Handy–Bessis bounds for the well 0.25 exp(4x) + 10 exp(3x) + 6 exp(2x) + 20 exp(x) − 0.5 exp(−x) + 0.5 exp(−2x)

A particle on the whole line has H = p² + V, with V = 0.25 exp(4x) + 10 exp(3x) + 6 exp(2x) + 20 exp(x) − 0.5 exp(−x) + 0.5 exp(−2x) and ħ = 2m = 1. Bound the lowest level, E₀.

Bounds, including derived ones, are rounded outwards (lower ones down, upper ones up). Widths and widening factors come from the printed numbers.

In z = eˣ the potential is 0.25z⁴ + 10z³ + 6z² + 20z − 0.5z⁻¹ + 0.5z⁻², and a prime is d/dx = z d/dz. The lowest state has no node, so μₜ = ∫zᵗψ dx are the moments of a positive measure. For a test function h, (H − E)h = R with
  R = −h″ + (0.25z⁴ + 10z³ + 6z² + 20z − 0.5z⁻¹ + 0.5z⁻² − E)h.
At E = E₀, ∫Rψ dx = 0. Taking h = zᵗ for any integer t gives
  0.25μₜ₊₄ + 10μₜ₊₃ + 6μₜ₊₂ + 20μₜ₊₁ − [t² + E]μₜ − 0.5μₜ₋₁ + 0.5μₜ₋₂ = 0
With μ₀ = 1, in terms of E, μ₁, μ₋₁, μ₂, μ₋₂ and μ₃,
  μ₄ = 4E − 80μ₁ + 2μ₋₁ − 24μ₂ − 2μ₋₂ − 40μ₃
  μ₋₃ = −40 − 12μ₁ + 2μ₋₁ + 2Eμ₋₁ − 20μ₂ + μ₋₂ − 0.5μ₃
  μ₅ = 2 − 160E + 3204μ₁ + 4Eμ₁ − 82μ₋₁ + 880μ₂ + 80μ₋₂ + 1576μ₃
  μ₋₄ = −52 − 32μ₁ − 38μ₋₁ + 2Eμ₋₁ − 20.5μ₂ + 9μ₋₂ + 2Eμ₋₂ − 0.5μ₃

Their Hankel matrix must be positive, also when weighted by z. Where that fails, some h has R > 0, which the integral above forbids at E₀. At E = 12,
  h = 40z − 107 + 92z⁻¹ − 17z⁻² + z⁻³
  h″ = 40z + 92z⁻¹ − 68z⁻² + 9z⁻³
  R = 10z⁵ + 373.25z⁴ − 807z³ + 1073.75z² − 2277.75z + 3012 − 1456.5z⁻¹ + 192.5z⁻² + 33.5z⁻³ − 9z⁻⁴ + 0.5z⁻⁵
R is positive for z > 0, with minimum 4.1 at z ≈ 0.354. As h > 0 too, the local energy E + R/h exceeds E, and E₀ > 12 (Barta).
At E = 13,
  h = 400000z² − 800000z + 522000 − 90000z⁻¹ + 5000z⁻² + z⁻⁴
  h″ = 1600000z² − 800000z − 90000z⁻¹ + 20000z⁻² + 16z⁻⁴
  R = 100000z⁶ + 3800000z⁵ − 5469500z⁴ + 8397500z³ − 20566750z² + 20950000z − 7955999.75 + 699010z⁻¹ + 221006z⁻² − 47480z⁻³ + 2471z⁻⁴ − 0.5z⁻⁵ + 0.5z⁻⁶
R is positive for z > 0, with minimum 1500 at z ≈ 0.310. Also h > 0, so E₀ > 13.
At E = 17,
  h = 10000000z³ − 32000000z² + 38500000z − 19790000 + 3940000z⁻¹ − 330000z⁻² + 10000z⁻³ + z⁻⁵
  h″ = 90000000z³ − 128000000z² + 38500000z + 3940000z⁻¹ − 1320000z⁻² + 90000z⁻³ + 25z⁻⁵
  R = 2500000z⁷ + 92000000z⁶ − 250375000z⁵ + 388052500z⁴ − 865915000z³ + 1357577500z² − 1047457500z + 378100000 − 48314999.75z⁻¹ − 4734990z⁻² + 1875006z⁻³ − 169980z⁻⁴ + 4958z⁻⁵ − 0.5z⁻⁶ + 0.5z⁻⁷
R is positive for z > 0, with minimum 1.0×10⁵ at z ≈ 0.551. Here h changes sign at z ≈ 0.137 and 0.753. Kept only where h < 0, so that hR < 0, the test function is a trial state of energy below E, so E₀ < 17.
The table has the best bounds found as more moments are used, each with an exactly checked h. Diagonalization guides the search for E. The interval's width is relative to the first excitation energy, E₁ − E₀ ≈ 8.60.

moments | matrix size | E₀ | width | seconds
z⁻³ to z³ | 4 | ≥ 9.6 | — | 0.02
z⁻⁴ to z⁴ | 5 | ≥ 11.1 | — | 0.02
z⁻⁵ to z⁵ | 6 | ≥ 12.1 | — | 0.03
z⁻⁶ to z⁶ | 7 | [13.2, 22.9] | 1.1 | 0.04
z⁻⁷ to z⁷ | 8 | [13.7, 16.5] | 0.33 | 0.05
z⁻⁸ to z⁸ | 9 | [14.32, 15.6] | 0.15 | 0.06
z⁻¹⁰ to z¹⁰ | 11 | [14.66, 14.90] | 0.028 | 0.09
z⁻¹² to z¹² | 13 | [14.741, 14.784] | 0.0050 | 0.1
z⁻¹⁴ to z¹⁴ | 15 | [14.7571, 14.7647] | 8.8×10⁻⁴ | 0.2
z⁻¹⁶ to z¹⁶ | 17 | [14.7600, 14.7614] | 1.6×10⁻⁴ | 0.3

With moments from z⁻¹⁰ to z¹⁰: leaving out the matrix weighted by z widens the interval to [12.7, 19.5], by a factor of 28.

E₀ is concave in the coefficient of z⁻¹ in V, with slope ⟨z⁻¹⟩. The same method gives E₀ ≥ 14.1025 at −0.7 and E₀ ≥ 15.406 at −0.3. The chords to E₀ ≤ 14.7614 at −0.5 put ⟨z⁻¹⟩ in [3.223, 3.295], and diagonalization gives 3.258.

Let E* be the lowest level for V = 0.25 exp(4x) + 10 exp(3x) + 3 exp(2x) + 20 exp(x) − 0.5 exp(−x) + 0.5 exp(−2x). With test functions h,
  R = −h″ + (0.25z⁴ + 10z³ + 3z² + 20z − 0.5z⁻¹ + 0.5z⁻² − E)h
  0.25μₜ₊₄ + 10μₜ₊₃ + 3μₜ₊₂ + 20μₜ₊₁ − [t² + E]μₜ − 0.5μₜ₋₁ + 0.5μₜ₋₂ = 0
  μ₄ = 4E − 80μ₁ + 2μ₋₁ − 12μ₂ − 2μ₋₂ − 40μ₃
  μ₋₃ = −40 − 6μ₁ + 2μ₋₁ + 2Eμ₋₁ − 20μ₂ + μ₋₂ − 0.5μ₃
  μ₅ = 2 − 160E + 3204μ₁ + 4Eμ₁ − 82μ₋₁ + 400μ₂ + 80μ₋₂ + 1588μ₃
At E = 12,
  h = 400000z² − 800000z + 390000 + 123000z⁻¹ − 40000z⁻² + 3000z⁻³ + z⁻⁴
  h″ = 1600000z² − 800000z + 123000z⁻¹ − 160000z⁻² + 27000z⁻³ + 16z⁻⁴
  R = 100000z⁶ + 3800000z⁵ − 6702500z⁴ + 9530750z³ − 20010000z² + 17969750z − 1709999.75 − 2984990z⁻¹ + 833503z⁻² + 18520z⁻³ − 21528z⁻⁴ + 1499.5z⁻⁵ + 0.5z⁻⁶
R is positive for z > 0, with minimum 10000 at z ≈ 0.336. Also h > 0, so E* > 12.
At E = 26,
  h = 200z² − 600z + 1470 − 1330z⁻¹ + 323z⁻² − 30z⁻³ + z⁻⁴
  h″ = 800z² − 600z − 1330z⁻¹ + 1292z⁻² − 270z⁻³ + 16z⁻⁴
  R = 50z⁶ + 1850z⁵ − 5032.5z⁴ + 16567.5z³ − 26809.25z² + 44732.5z − 63750.75 + 41255z⁻¹ − 8887z⁻² + 243.5z⁻³ + 134.5z⁻⁴ − 15.5z⁻⁵ + 0.5z⁻⁶
R is positive for z > 0, with minimum 60 at z ≈ 0.153. Here h changes sign at z ≈ 0.145 and 0.942, so E* < 26.
Moments from z⁻¹⁶ to z¹⁶ put E* in [14.3490, 14.3505], and E* − E₀ in [−0.4124, −0.4095].